Exactly solvable pieces for the spin-1/2 Heisenberg model on the Shastry–Sutherland lattice with centred triangles, J = (1, 1/2, 1/2, 1)

Spins 1/2 sit on the infinite Shastry–Sutherland lattice with centred triangles. Its 2D cell has eight sites (A1 to A4, B1 to B4), and A2(0,−1) is A2 shifted by (0,−1) cells. Each cell's 22 bonds form four symmetry classes:
class 1, J₁ = 1: A1–A2, A1–A2(0,−1), A1–A3, A1–A3(1,0), A2–A4, A2–A4(1,0), A3–A4, A3–A4(0,−1) (making a connected net)
class 2, J₂ = 1/2: A1–A4, A2–A3(1,1) (making dimers)
class 3, J₃ = 1/2: A1–B3, A2–B1, A3–B2, A4–B4 (spokes, making dimers)
class 4, J₄ = 1: A1–B1, A1–B2, A2–B3(0,1), A2–B4(1,0), A3–B3(−1,0), A3–B4(0,−1), A4–B1, A4–B2 (spokes, making squares)
H = Σ J Sᵢ·Sⱼ counts each bond once, with ħ = 1. Bound the ground-state energy per site, e.

Decimal bounds are rounded outwards (lower ones down, upper ones up). Gaps and percentages come from the printed numbers.

Let cₖ be the mean of ⟨S·S⟩ over class k. The classes have 1, 1/4, 1/2 and 1 bonds per site, so e = c₁ + (1/8)c₂ + (1/4)c₃ + c₄. An operator inequality on a small piece, averaged over its symmetry copies, constrains c₁, c₂, c₃ and c₄ in any state. Minimizing e under such constraints gives a lower bound. A piece's sites are numbered as listed, and a sum of spins shares its letter with its quantum number.

Single bonds allow −3/4 ≤ c₁, c₂, c₃, c₄ ≤ 1/4, so e ≥ −57/32, with the optimum c = (−3/4, −3/4, −3/4, −3/4).

Stars.
(a) On the four-arm star {A1, A2, A3, B1, B2}, K = S₂+S₃+S₄+S₅ and T = S₁+K give S₁·K = (1/2)T(T+1) − (1/2)K(K+1) − 3/8, with minimum −3/2 at (K, T) = (2, 3/2) (next −1 at (1, 1/2), then 0 at (0, 1/2)). Its bonds 1–2, 1–3 (class 1) and 1–4, 1–5 (class 4) give 2c₁ + 2c₄ ≥ −3/2, which the last optimum's −3 violates.
(b) The four-arm star {A1, A4, B1, B2, B3} has the levels of (a). Its bonds 1–2 (class 2), 1–5 (class 3) and 1–3, 1–4 (class 4) give c₂ + c₃ + 2c₄ ≥ −3/2, which the last optimum's −3 violates.
(c) The four-arm star {A1, A2, B1, B2, B3} has the levels of (a). Its bonds 1–2 (class 1), 1–5 (class 3) and 1–3, 1–4 (class 4) give c₁ + c₃ + 2c₄ ≥ −3/2, which the last optimum's −3 violates.
(d) On the six-arm star {A1, A2, A3, B1, B2, A2(0,−1), A3(1,0)}, K = S₂+…+S₇ and T = S₁+K give S₁·K = (1/2)T(T+1) − (1/2)K(K+1) − 3/8, with minimum −2 at (K, T) = (3, 5/2) (next −3/2 at (2, 3/2), then −1 at (1, 1/2)). Its bonds 1–2, 1–3, 1–6, 1–7 (class 1) and 1–4, 1–5 (class 4) give 4c₁ + 2c₄ ≥ −2, which the last optimum's −9/2 violates.
By (a), (b), (c) and (d), e = (1/16)(2c₁ + 2c₄) + (1/8)(c₂ + c₃ + 2c₄) + (1/8)(c₁ + c₃ + 2c₄) + (3/16)(4c₁ + 2c₄) ≥ −3/32 − 3/16 − 3/16 − 3/8 = −27/32, now at c = (−1/4, −1/4, −1/4, −1/2).

Simplices.
(e) On the triangle {A1, A2, B1}, T = S₁+S₂+S₃ gives S₁·S₂ + S₁·S₃ + S₂·S₃ = (1/2)T(T+1) − 9/8, with minimum −3/4 at T = 1/2 (next 3/4 at 3/2). Its bonds 1–2 (class 1), 2–3 (class 3) and 1–3 (class 4) give c₁ + c₃ + c₄ ≥ −3/4, which the last optimum's −1 violates.
(f) The triangle {A1, A4, B1} has the levels of (e). Its bonds 1–2 (class 2) and 1–3, 2–3 (class 4) give c₂ + 2c₄ ≥ −3/4, which the last optimum's −5/4 violates.
By (a), (d), (e) and (f), e = (1/8)(2c₁ + 2c₄) + (1/8)(4c₁ + 2c₄) + (1/4)(c₁ + c₃ + c₄) + (1/8)(c₂ + 2c₄) ≥ −3/16 − 1/4 − 3/16 − 3/32 = −23/32, now at c = (−1/4, 1/4, 0, −1/2).

Complete multipartite pieces gain nothing, as c = (−1/4, 1/4, 0, −1/2) still satisfies all 6 inequalities kept for these pieces, which aren't listed here.

Pieces with weighted inner bonds.
(g) On the bow tie {A1, A2, B1, A3, B2}, K = S₂+S₃, L = S₄+S₅, M = K+L and T = S₁+M give 2S₁·M + S₄·S₅ + S₂·S₃ = T(T+1) − M(M+1) + (1/2)L(L+1) + (1/2)K(K+1) − 9/4, with minimum −5/2 at (K, L, M, T) = (0, 1, 1, 1/2) and (1, 1, 2, 3/2) (next −3/2 at (0, 0, 0, 1/2) and (1, 1, 1, 1/2)), up to swapping like groups of sites. Its bonds 1–2, 1–4 (class 1), 2–3, 4–5 (class 3) and 1–3, 1–5 (class 4), counted with their weights, give 4c₁ + 2c₃ + 4c₄ ≥ −5/2, which the last optimum's −3 violates.
By (d), (f) and (g), e = (1/8)(4c₁ + 2c₄) + (1/8)(c₂ + 2c₄) + (1/8)(4c₁ + 2c₃ + 4c₄) ≥ −1/4 − 3/32 − 5/16 = −21/32, now at c = (−1/4, 1/4, 1/4, −1/2).

Trial states give upper bounds.
Put A2, A3, B1 and B2 down and A1, A4, B3 and B4 up in every cell. Then 8 of 8, 0 of 2, 0 of 4 and 8 of 8 bonds are antiparallel, so c = (−1/4, 1/4, 1/4, −1/4) and e ≤ −13/32 = −0.40625.
On each antiparallel bond, with i up and j down, now apply exp(−2iθ SˣᵢSʸⱼ), and write s = sin θ, u = cos θ. These gates commute, and a partner of spin S shortens a site's mean spin by u^(2S). Summing 2S over a site's partners gives m = 6 (A1, A2, A3, A4) and 2 (B1, B2, B3, B4). With g = uᵐ⁻¹, a gated bond's ⟨S·S⟩ is multiplied by gᵢgⱼ + s(gᵢ + gⱼ), and any other's by u^(2S) for each partner that its ends don't share:
  c₁ = −(1/4)u¹⁰ − (1/2)su⁵
  c₂ = (1/4)u⁴
  c₃ = (1/4)u⁴
  c₄ = −(1/4)u⁶ − (1/4)su − (1/4)su⁵
At s = 0.23, c ≈ (−0.2909, 0.2242, 0.2242, −0.3185) and e ≤ −0.5253.
Or isolate the braced squares {B1, B2, A1, A4} and {B3(0,1), B4(1,0), A2, A3(1,1)}, repeated in every cell. Rotation-averaged ground states make all other bonds vanish. On {B1, B2, A1, A4}, K = S₁+S₂, L = S₃+S₄ and T = K+L give K·L + (1/2)S₃·S₄ = (1/2)T(T+1) − (1/4)L(L+1) − (1/2)K(K+1) − 3/8, with minimum −15/8 at (K, L, T) = (1, 1, 0). So e ≤ (−2 × 15/8)/8 = −15/32 = −0.46875.

Each row keeps the pieces above it, except in the last column. Gaps run from the exact fractions above to the −0.5253 of the gated state, relative to its magnitude.
pieces added | inequalities kept for these pieces (the strongest for each left side) | e ≥ | gap | e ≥ from these and single bonds
single bonds | 8 | −1.7813 | 239% | −1.7813
stars | 34 | −0.8438 | 61% | −0.8438
simplices | 4 | −0.7188 | 37% | −0.9063
complete multipartite pieces | 6 | −0.7188 | 37% | −1.0000
pieces with weighted inner bonds | 266 | −0.6563 | 25% | −0.6563
The last column also rests on:
  2c₁ + c₂ ≥ −3/4, from equal weights on the triangle {A1, A3, A4}
  c₁ + c₂ + c₃ + c₄ ≥ −2, from equal weights on the square {A1, A2, A4, B1} (opposite corners first)
  4c₁ + 4c₄ ≥ −3, from equal weights on the complete bipartite graph of 2 + 4 sites {A1, A4, A2, A3, B1, B2}
  4c₁ + c₂ + 4c₄ ≥ −11/4, from weights 2 (1–2, 1–3, 1–4, 1–5) and 1 (4–5) on the 5-site piece {A1, B1, B2, A2(0,−1), A3(1,0)}
  for simplices, e = (5/8)(−c₃) + (7/8)(c₁ + c₃ + c₄) + (1/16)(2c₁ + c₂) + (1/16)(c₂ + 2c₄) ≥ −5/32 − 21/32 − 3/64 − 3/64 = −29/32
  for complete multipartite pieces, e = (1/8)c₃ + (1/8)(c₁ + c₂ + c₃ + c₄) + (7/32)(4c₁ + 4c₄) ≥ −3/32 − 1/4 − 21/32 = −1
  for pieces with weighted inner bonds, e = (1/8)(4c₁ + c₂ + 4c₄) + (1/8)(4c₁ + 2c₃ + 4c₄) ≥ −11/32 − 5/16 = −21/32
Of the inequalities kept in all rows together, 299 aren't printed above, as no bound in the table needs them.

So −0.6563 ≤ e ≤ −0.5253. The gated state leaves slack 0.1994 in (d), 0.3372 in (f) and 0.5108 in (g). Multiplied by 1/8, 1/8 and 1/8, that is 19%, 32% and 49% of the gap of 0.1310. With e ≤ −0.5253, single bonds and the lettered inequalities force −0.625 ≤ c₁ ≤ 0.008; c₃ ≥ −0.425; c₄ ≥ −0.500.

Varying J₄ alone also uses:
  8c₁ + c₂ + 2c₃ ≥ −13/4, from weights 2 (1–2, 1–3, 1–4, 1–5, 1–6) and 1 (5–6) on the 6-site piece {A1, A2, A3, B3, A2(0,−1), A3(1,0)}
  12c₁ + c₂ + 3c₃ + 2c₄ ≥ −9/2, from weights 3 (1–2, 1–3, 1–4, 1–5, 1–6) and 1 (4–5, 4–6, 5–6) on the 6-site piece {A1, A2, A3, B3, A2(0,−1), A3(1,0)}
  8c₁ + c₂ + 2c₃ + 4c₄ ≥ −13/4, from weights 2 (1–2, 1–3, 1–4, 1–5, 1–6, 1–7) and 1 (2–3, 4–5, 6–7) on the three-triangle windmill {A1, A2, B1, A3, B2, A2(0,−1), A3(1,0)}
  14c₁ + 4c₂ + 3c₃ + 2c₄ ≥ −19/4, from weights 3 (1–2, 1–3, 1–4, 1–5, 1–6, 1–7) and 1 (2–3, 2–4, 3–4, 5–6, 5–7) on the 7-site piece {A1, B3, A2(0,−1), A3(1,0), A4, A2, A3}
  24c₁ + 2c₂ + 12c₃ + 16c₄ ≥ −21/2, from weights 6 (1–2, 1–3, 1–4, 1–5, 1–6, 1–7, 1–8), 3 (2–3, 4–5) and 2 (6–7, 6–8, 7–8) on the 8-site piece {A1, A2, B1, A3, B2, B3, A2(0,−1), A3(1,0)}
The bound is then a broken line:
J₄ | optimal c | e ≥
0 to 3/17 | (−1/4, 1/12, −2/3, 5/24) | −13/32 + (5/24)J₄
3/17 to 1/2 | (−4/11, 7/44, −1/44, −5/44) | −123/352 − (5/44)J₄
1/2 to 2 | (−1/4, 1/4, 1/4, −1/2) | −5/32 − (1/2)J₄